Coupled CH₃ and CD₃ tops in 2-propanimine

In 2-propanimine (SMILES CC(C)=N), top 1 is a CH₃ on C and top 2 a CD₃ on C. Let φᵢ be top i's angle from the potential's minimum, right-handed about the bond that points out to it. With pᵢ = −i∂/∂φᵢ, yᵢ = 1 − cos 3φᵢ and sᵢ = sin 3φᵢ, the model on the torus is, in cm⁻¹,

H = 5.55p₁² + 2.96p₂² − 0.36p₁p₂ + 222y₁ + 276y₂ + 70y₁y₂ − 73s₁s₂.

The potential was fitted to MP2/def2-TZVP energies of relaxed structures (rms error 5 cm⁻¹), and the kinetic terms come from the moments of inertia; the rounded numbers define H. Each pᵢ is conserved modulo 3. Let E(σ₁,σ₂) be the lowest level with pᵢ ≡ σᵢ, and bound E(0,0), E(1,0), E(0,1), E(1,1) and E(1,−1) well enough to order them. All claims are about this model, not about experiment.

Bounds, including derived ones and the separated tops' levels, are rounded outwards (lower ones down, upper ones up), unless marked ≈. The percentage comes from the printed numbers.

First separate the tops, using −0.36p₁p₂ ≥ −0.18(p₁² + p₂²), 70y₁y₂ ≥ 0 and −73s₁s₂ ≥ −36.5(s₁² + s₂²). Then H ≥ h₁ + h₂, with h₁ = 5.37p₁² + 222y₁ − 36.5s₁² and h₂ = 2.78p₂² + 276y₂ − 36.5s₂². Plane waves with a bounded tail give their two lowest levels from below: h₁ has 60.382 and 180.347 for σ = 0, and 60.391 and 180.114 for σ = ±1; h₂ has 50.267 and 150.092 for σ = 0, and 50.267 and 150.091 for σ = ±1. The sum of the two tops' lowest levels bounds a sector's lowest level. The smaller sum with one top excited, β, bounds its next level.

sector | separable bound | β
(0,0) | 110.649 | 210.474
(1,0) | 110.658 | 210.483
(0,1) | 110.649 | 210.473
(1,1) | 110.658 | 210.482
(1,−1) | 110.658 | 210.482

Against the upper bound E(0,0) ≤ 130.721148 found below, this is 20.1 too low (15% of E(0,0), in 400 ms), whereas the product state closest to the last Ritz vector below gives E(0,0) ≤ 131.39, 0.67 higher. Switching on one coupling at a time (uncertified), −0.36p₁p₂ moves the level by −0.031 and leaves a slack of 2.8; 70y₁y₂ moves the level by 1.3 and leaves a slack of 1.3; −73s₁s₂ moves the level by −1.0 and leaves a slack of 16.

In waves with pᵢ = σᵢ + 3kᵢ, the diagonal is the kinetic energy plus 568, and the elements for a step in (p₁, p₂) are −146 for ±(3, 0), −173 for ±(0, 3), 35.75 for ±(3, 3) and −0.75 for ±(3, −3). Keep |kᵢ| ≤ M. The Ritz vector's mean and variance, evaluated exactly, go into Temple's inequality with β. In the table it first beats the separable bound at M = 3, where it is 131.139 − 259.45/(210.474 − 131.139) ≈ 127.87 for E(0,0). Differences between sectors are taken before the levels' bounds are rounded.

M | E(0,0) | E(1,0) − E(0,0) | E(0,1) − E(0,0) | E(1,1) − E(1,−1) | time
1 | [−547, 188] | [−859, 737] | [−816, 736] | [−967, 988] | 8 ms
2 | [100, 137] | [−39, 37] | [−38, 38] | [−43, 43] | 20 ms
3 | [127.8, 131.2] | [−3.5, 3.4] | [−4.0, 3.5] | [−4.5, 4.5] | 30 ms
4 | [130.56, 130.74] | [−0.17, 0.18] | [−0.26, 0.18] | [−0.27, 0.27] | 50 ms
5 | [130.7169, 130.7215] | [0.0020, 0.0113] | [−0.009, 0.005] | [−0.009, 0.009] | 80 ms
6 | [130.721082, 130.721151] | [0.00660, 0.00675] | [−0.00014, 0.00009] | [−0.00016, 0.00016] | 100 ms
7 | [130.721146, 130.721148] | [0.0066756, 0.0066769] | [1.00×10⁻⁵, 1.23×10⁻⁵] | [−1.7×10⁻⁶, 1.7×10⁻⁶] | 200 ms
8 | [130.721147, 130.721148] | [0.0066762, 0.0066763] | [1.1611×10⁻⁵, 1.1626×10⁻⁵] | [−1.2×10⁻⁸, 1.0×10⁻⁸] | 200 ms
9 | [130.721147, 130.721148] | [0.0066762, 0.0066763] | [1.1621×10⁻⁵, 1.1622×10⁻⁵] | [−1.245×10⁻⁹, −1.155×10⁻⁹] | 300 ms
10 | [130.721147, 130.721148] | [0.0066762, 0.0066763] | [1.1621×10⁻⁵, 1.1622×10⁻⁵] | [−1.2002×10⁻⁹, −1.1998×10⁻⁹] | 300 ms

The sign of E(1,0) − E(0,0) is fixed at M = 5, the sign of E(0,1) − E(0,0) is fixed at M = 7 and the sign of E(1,1) − E(1,−1) is fixed at M = 9. The last row's bounds also put E(1,0) − E(0,1) in [0.0066646, 0.0066647] and E(1,1) − E(1,0) in [1.1622×10⁻⁵, 1.1623×10⁻⁵], so the order in 2-propanimine is E(0,0) < E(0,1) < E(1,0) < E(1,1) < E(1,−1). The splitting E(1,0) − E(0,0) is 200.14 to 200.16 MHz. For independent tops the splittings would add; here the mean of E(1,±1) departs from that by an amount in [1.73×10⁻⁹, 1.74×10⁻⁹]. Alone, and uncertified, −0.36p₁p₂ would make E(1,1) − E(1,−1) equal to −1.8×10⁻⁹, and −73s₁s₂ to 9.6×10⁻¹¹.

Gaps and ratios use the printed bounds unless stated. Intermediate decimals and uncertified values are each rounded from full precision. The conclusions use the row M = 10.